Ground-state conditions on ⟨X⟩ for the transverse-field Ising ferromagnet on a bond-depleted simple cubic lattice, J = (−0.4, −1, −0.4, −1), h = 0.8

Spins 1/2 with Pauli matrices X, Y, Z sit on an infinite simple cubic lattice with 1/3 of its bonds removed. Its 3D cell has four sites (A1, A2, B1, B2), and B2(0,0,−1) is B2 shifted by (0,0,−1) cells. Each cell's eight bonds form four symmetry classes:
class 1, J₁ = −0.4: A1–B1, A2–B2 (making dimers)
class 2, J₂ = −1: A1–B2(0,0,−1), A2–B1(0,1,0) (making dimers)
class 3, J₃ = −0.4: A1–B1(−1,0,0), A2–B2(1,0,0) (making dimers)
class 4, J₄ = −1: A1–A2, A1–A2(0,−1,−1) (making chains)
H = Σ J ZᵢZⱼ − h Σ Xᵢ counts each bond once, with h = 0.8. Bound x(A), the mean of ⟨X⟩ over the A sites, from both sides, for every periodic state that has the least energy per site, e.

Bounds and ranges are rounded outwards (lower ends down, upper ends up). Widths and percentages come from the printed numbers.

Let z₁, z₂, z₃, z₄ be the means of ⟨ZZ⟩ over each class and x(A), x(B) those of ⟨X⟩ over each letter's sites. Then e = −0.2 z₁ − 0.5 z₂ − 0.2 z₃ − 0.5 z₄ − 0.4 x(A) − 0.4 x(B). A ground state is stationary, ⟨[H, O]⟩ = 0 for any local O. It is also stable, ⟨P†[H, P]⟩ ≥ 0, as no local operator P can lower its energy (Bratteli–Kishimoto–Robinson). Both conditions are linear in the state, so they survive averaging over symmetries.

Call A1 site 0 and its neighbours B1, B2(0,0,−1), B1(−1,0,0), A2, A2(0,−1,−1) sites 1 to 5. Then
  [H, Z₀]/2i = 0.8 Y₀
  [H, Y₀]/2i = −0.8 Z₀ + 0.4 X₀Z₁ + X₀Z₂ + 0.4 X₀Z₃ + X₀Z₄ + X₀Z₅
For P = aZ₀ + ibY₀, stability reads a²(0.8 x(A)) + 2ab(0.8) + b²(0.8 x(A) + 0.4 z₁ + z₂ + 0.4 z₃ + 2z₄) ≥ 0 for all real a and b. So x(A) > 0 and, since |⟨ZZ⟩| ≤ 1, the determinant gives 0.8 x(A)² + 3.8 x(A) ≥ 0.8. That alone proves x(A) ≥ 0.201.
Stationarity of Y₀Z₁, with equivalent strings merged, is
  0.4 x(A) + 0.8 ⟨Y₀Y₁⟩ − 0.8 z₁ + ⟨X₀Z₁Z₂⟩ + 0.4 ⟨X₀Z₁Z₃⟩ + 2⟨X₀Z₁Z₄⟩ = 0.

Any state bounds e from above. These repeat a unit along the given cell vectors, perhaps with commuting or disjoint gates on top, so that interval arithmetic can evaluate them on the infinite lattice.
optimized unit | repeated by | e ≤
four unentangled spins | (1,0,0) (0,1,0) (0,0,1) | −1.5285
four spins with 8 commuting gates exp(−iθSᶻSᶻ), one a bond, in local axes | (1,0,0) (0,1,0) (0,0,1) | −1.5293
one 16-site cluster | (1,1,0) (1,−1,0) (0,1,2) | −1.5292
one 16-site cluster joined by two 4-site gates | (1,1,−1) (1,0,1) (1,−1,−1) | −1.5292

The matrix ⟨P†Q⟩ over any list of operators is positive semidefinite in every state. A ground state averaged over symmetries keeps its energy, so entries can be equated under translations and 4 point operations, and many vanish or coincide by spin symmetries and time reversal. Optimizing over the remaining entries, or moments, is a semidefinite program, whose dual certificate is verified in interval arithmetic. Lists are centred on A1 and B1, with 1 included, and reach is the sum of an operator's sites' distances from the centre, in bonds. This positivity uses X, Y, Z to reach 2 (60+48); H's own bond strings to reach 3 (19+15); other Pauli strings on bonds to reach 1 (40+24). Stability uses X, Y, Z to reach 1 (18+12); bond strings to reach 1 (45+27). The equations come from those short products O of two listed operators whose commutator needs no new moment. Each row minimizes and maximizes x(A), and also e where no trial energy is assumed.
row | constraints | moments | equations | x(A) | width, of the possible 2 | e | seconds for x(A)
1 | positivity, and e at most the unentangled state's | 958 | 0 | 0.178 to 0.288 | 5.5% | ≥ −1.5311 | 0.8
2 | positivity, and e at most the best trial state's | 958 | 0 | 0.187 to 0.278 | 4.6% | ≥ −1.5311 | 0.8
3 | positivity and stationarity, with no trial state | 958 | 26 | −0.860 to 0.860 | 86% | −1.5309 to 1.5309 | 0.8
4 | row 3, and stability for P on one site | 958 | 26 | 0.217 to 0.822 | 30% | −1.5309 to −0.8215 | 1
5 | row 3, and stability for sums of one-site operators | 958 | 26 | 0.217 to 0.797 | 29% | −1.5309 to −0.9034 | 0.9
6 | row 5, with bond strings in those sums | 1231 | 83 | 0.222 to 0.761 | 27% | −1.5307 to −1.0007 | 2
7 | row 6 without stationarity | 1231 | 0 | 0.221 to 0.781 | 28% | −1.5308 to −0.9800 | 2
8 | row 6, and e at most the best trial state's | 1231 | 83 | 0.222 to 0.236 | 0.70% | ≥ −1.5307 | 3
9 | row 8 with longer lists | 3388 | 152 | 0.222 to 0.228 | 0.30% | ≥ −1.5298 | 36

Row 9 takes three-spin products to reach 2 (270+81) for positivity. The trial energy alone (row 2) leaves a window of 0.091, stability and stationarity alone (row 6) leave 0.539, and together (row 8) they leave 0.014. With no wavefunction at all, the conditions prove e ≤ −1.0007, which is weaker than even the unentangled state.

The rows' certificates aren't printed. Row 9 gives the best lower bound on e, and a trial state the best upper one. So −1.5298 ≤ e ≤ −1.5293. Quantum Monte Carlo on 1152 sites at temperature 1/10 gives an uncertified −1.5296 ± 0.0003.
The result is 0.222 ≤ x(A) ≤ 0.228, from row 9. The unentangled state has 0.217, which is ruled out, and the best trial state has 0.222. Row 8 also bounds other symmetry-averaged means:
mean | proved range
z₁ | 0.873 to 0.887
z₂ | 0.880 to 0.889
z₃ | 0.873 to 0.887
ZZ on A1–B2 (2 steps apart) | 0.871 to 0.887
ZZ on A1–A1(1,0,0) (2 steps apart) | 0.933 to 0.952
ZZ on A1–B2(1,0,−1) (3 steps apart) | 0.867 to 0.889

At other fields, row 6 needs no trial state to give:
h | x(A) | e | width of e's range, relative to its lower end
0.2 | 0.052 to 0.587 | −1.4082 to −0.4736 | 66%
0.4 | 0.106 to 0.662 | −1.4328 to −0.6296 | 56%
0.6 | 0.162 to 0.716 | −1.4736 to −0.8133 | 45%
1 | 0.284 to 0.799 | −1.6039 to −1.1876 | 26%
1.2 | 0.351 to 0.831 | −1.6929 to −1.3746 | 19%
1.6 | 0.498 to 0.880 | −1.9177 to −1.7507 | 8.7%